He⁺ in a spherical cavity with a screening cloud: Temple and Lehmann bounds

In atomic units, H = −½∇² − 2/r + 1 − (4/27)r² acts in the 3D continuum region r < 1.5, with ψ = 0 at r = 1.5. The terms after the first two are the potential of a uniform cloud of charge −1 that fills the ball. Enclose E, the lowest level with ℓ = 0. Levels are counted within that sector.

Bounds, including intermediate ones, are rounded outwards (lower ones down, upper ones up). Gaps and percentages come from the printed numbers.

If E < ρ ≤ E₂, the second level, then (H − E)(H − ρ) ≥ 0. That gives Temple's E ≥ ⟨H⟩ − variance/(ρ − ⟨H⟩) whenever ⟨H⟩ < ρ. The terms 1 − (4/27)r² are at least 2/3. Removing the wall at r = 1.5 lowers every level, to the Coulomb level n = 2, so E₂ ≥ −2²/(2·2²) + 2/3 ≥ 0.1666. A share 0.48 of the kinetic energy holds −2/r above its level n = 1, −2/0.48. The other 0.52 sees the empty cavity, whose second level exceeds 8.772, so E₂ ≥ 0.52·8.772 − 2/0.48 + 2/3 ≥ 1.061. The tangent 2/r ≤ (1/8)/r² + 8 turns the empty cavity's Bessel order 1/2 into 0. That function's second positive zero exceeds 5.52, so E₂ ≥ 5.52²/4.5 − 8 + 2/3 ≥ −0.5622. For a higher floor, a polynomial with one node whose local energy Hψ/ψ is proved to exceed 5.33 shows that E₂ does too. Rounding down, take ρ = 5.3.

Put r = 1.5x and write the radial function as f(x). On 0 < x < 1,
  Hf = [−2x f″ − 4f′ − (12 − 9x + 3x³)f]/(9x).
The measure is x² dx, and f needs f(1) = 0. The first three basis functions are
  f₁ = 1 − x,  Hf₁ = −(8/9)/x + 7/3 − x − (1/3)x² + (1/3)x³
  f₂ = x − x²,  Hf₂ = −(4/9)/x + (7/3)x − x² − (1/3)x³ + (1/3)x⁴
  f₃ = x² − x³,  Hf₃ = −4/3 + (4/3)x + (7/3)x² − x³ − (1/3)x⁴ + (1/3)x⁵
i, j | ⟨fᵢ, fⱼ⟩ | ⟨fᵢ, Hfⱼ⟩ | ⟨Hfᵢ, Hfⱼ⟩
1, 1 | 1/30 | −13/1890 | 1711/11340
1, 2 | 1/60 | 11/1512 | 359/2520
2, 2 | 1/105 | 59/3780 | 10849/62370
1, 3 | 1/105 | 31/3780 | 2311/20790
2, 3 | 1/168 | 11/756 | 2081/11880
3, 3 | 1/252 | 599/41580 | 23063/108108

Alone, f₁ has ⟨H⟩ = −13/63 ≈ −0.2063 and variance 4.484. Subtracting 4.484/5.506 ≈ 0.8144 gives E ≥ −1.021.
The 2×2 secular equation 2268ε² − 12132ε − 9161 = 0 has roots −0.67095 and 6.0202 (rounded up), so E ≤ −0.67095. Lehmann's vector, which maximizes the Temple bound, is near
  f = 2f₁ − f₂ = 2 − 3x + x²,
  Hf = −(4/3)/x + 14/3 − (13/3)x + (1/3)x² + x³ − (1/3)x⁴,
with ⟨H⟩ = −155/288 ≈ −0.5382 and variance 2.4355. Subtracting 2.4355/5.8382 ≈ 0.4172 gives E ≥ −0.956.
The 3×3 secular equation 5346ε³ − 122418ε² + 431877ε + 395495 = 0 has roots −0.75075, 5.3994 and 18.251 (rounded up), so E ≤ −0.75075. Lehmann's vector is near
  f = 19f₁ − 37f₂ + 19f₃ = 19 − 56x + 56x² − 19x³,
  Hf = −(4/9)/x + 19 − 80x + 75x² − (1/3)x³ − (56/3)x⁴ + (19/3)x⁵,
with ⟨H⟩ = −9423/21868 ≈ −0.431 and variance 1.896. Subtracting 1.896/5.731 ≈ 0.331 gives E ≥ −0.762.

More polynomials close the gap, which is given relative to Δ = E₂ − E ≈ 6.09:
functions | Ritz upper | Temple with Ritz's vector | Lehmann lower | gap/Δ | seconds
1 | −0.20 | −1.03 | −1.03 | 0.14 | 0.001
2 | −0.67 | −1.08 | −0.96 | 0.048 | 0.002
3 | −0.7507 | −0.8170 | −0.7606 | 0.0016 | 0.003
4 | −0.7563 | −0.7606 | −0.7574 | 1.8e-4 | 0.004
6 | −0.7564971 | −0.7564998 | −0.7564984 | 2.1e-7 | 0.007
8 | −0.756497203581 | −0.756497203681 | −0.756497203619 | 6.2e-12 | 0.01

The lower bound that each floor gives, with three functions:
floor | ρ | Lehmann
free atom | 0.1666 | −1.13022
shared kinetic energy | 1.061 | −0.93799
inverse-square tangent | −0.5622 | −2.65767
local energy | 5.33 | −0.75829
At ρ = 5.3, raising the lower bound from −0.7606 to −0.756497203619 closes 41% of the 3-function gap.

Local-energy bounds on the same level with ∂ψ/∂r = −σψ at r = 1.5:
σ | lower | upper
0 | −1.5701 | −1.5700
0.7 | −1.3065 | −1.3064
7 | −0.8814 | −0.8813
∞ (ψ = 0) | −0.7565 | −0.7564